Two-photon Rabi model: lowest level of a sector

A doublet (σz = ±1, σ₊ = σ₋† = |↑⟩⟨↓|) couples to an untruncated oscillator a. In units of a's quantum,
H = a†a + 0.5σz + 0.25(a² + a†²)(σ₊ + σ₋).
Enclose the lowest energy E among the states that H connects to |0,↓⟩ (no quanta).

Bounds are rounded outwards (lower ones down, upper ones up). Gaps, misses and percentage errors come from the printed numbers.

a²σ₊ annihilates |0,↓⟩, and a†²σ₊ and a†²σ₋ alternately generate |0,↓⟩, |2,↑⟩, |4,↓⟩, |6,↑⟩, |8,↓⟩, …. In this chain d(n) = ⟨n|H|n⟩ and β(n) = ⟨n−1|H|n⟩², counting sites from 0.
|4j,↓⟩: d(2j) = 4j − 0.5, β(2j) = 0.0625(4j)(4j−1).
|4j+2,↑⟩: d(2j+1) = (4j+2) + 0.5 = 4j + 2.5, β(2j+1) = 0.0625(4j+2)(4j+1).
Thus d = −0.5, 2.5, 3.5, 6.5, 7.5, 10.5, 11.5, 14.5, … and β = 0, 0.125, 0.75, 1.875, 3.5, 5.625, 8.25, 11.375, ….

For any weight q > 0, a link can lower the energy by at most qψ(n)² + (β/q)ψ(n−1)², by a completed square. So H ≥ diag R, with R(n) = d(n) − q(n) − β(n+1)/q(n+1) and q(0) = 0. The weights q(2j) = 0.625(4j) and q(2j+1) = 0.625(4j+2) give
R(2j) = 4j − 0.5 − 0.625(4j) − 0.1(4j+1) = 1.1j − 0.6,
R(2j+1) = 4j + 2.5 − 0.625(4j+2) − 0.1(4j+3) = 1.1j + 0.95.
So R = −0.6, 0.95, 0.5, 2.05, 1.6, … and E ≥ R(0) = −0.6.

Now keep sites 0 to 3 exact. Beyond site 3, R(n) ≥ R(4) = 1.6 ≥ x = −0.5441, so there the pivots of H − x, eliminated inwards by p(n) = d(n) − x − β(n+1)/p(n+1), are at least q(n). From q(4) = 5, rounding down:
p(3): 7.0441 − 3.5/5 → 6.3441
p(2): 4.0441 − 1.875/6.3441 → 3.7485
p(1): 3.0441 − 0.75/3.7485 → 2.844
p(0): 0.0441 − 0.125/2.844 → 0.0001
All are positive, so E ≥ −0.5441. The state ψ = (200, −25, 6, −1) has Σψ² = 40662 and Σdψ² = −20000 + 1562.5 + 126 + 6.5 = −18305, and the links subtract 2(5000√0.125 + 150√0.75 + 6√1.875) ≥ 3811.7, so ⟨H⟩ ≤ (−18305 − 3811.7)/40662 ≤ −0.5439.

The coupling lowers the level by S = d(0) − E ≈ 0.0439. Each row is a separate certificate, whose pivots keep more digits than the worked ones.
last site kept | lower (pivots) | upper (chain cut there) | gap/S | time
1 | −0.5456 | −0.5411 | 0.10 | 3 ms
2 | −0.54414 | −0.54373 | 0.0093 | 3 ms
3 | −0.543955 | −0.543930 | 5.7e-4 | 3 ms
4 | −0.5439466 | −0.5439446 | 4.6e-5 | 3 ms
5 | −0.54394578 | −0.54394564 | 3.2e-6 | 3 ms
6 | −0.5439457308 | −0.5439457212 | 2.2e-7 | 4 ms

The bound −0.6 misses by 128% of S, of which 44% is ⟨R⟩ − R(0) and 56% the dropped squares. Uncertified, ⟨a†a⟩ ≈ 0.0339 and ⟨σz⟩ ≈ −0.970.

Second-order perturbation theory about site 0 gives −0.5 − 0.125/3 ≈ −0.541667, which is too high by 5.2% of S. Fourth order adds (0.125/3²)(0.125/3 − 0.75/4) ≈ −0.002025, and the sum, −0.543692, is too high by 0.58% of S. Without the odd links (rotating-wave approximation) the lowest level is the unpaired |0,↓⟩, at −0.5, which is too high by 100% of S.

With the couplings scaled by λ, new round weights, and the miss and S taken from each row's upper bound:
λ | bound from the least R | E | its miss/S
0.25 | −0.50625 | [−0.50262, −0.50261] | 139%
0.5 | −0.5250 | [−0.5106, −0.5105] | 138%
1.5 | −0.6875 | [−0.6078, −0.6077] | 74%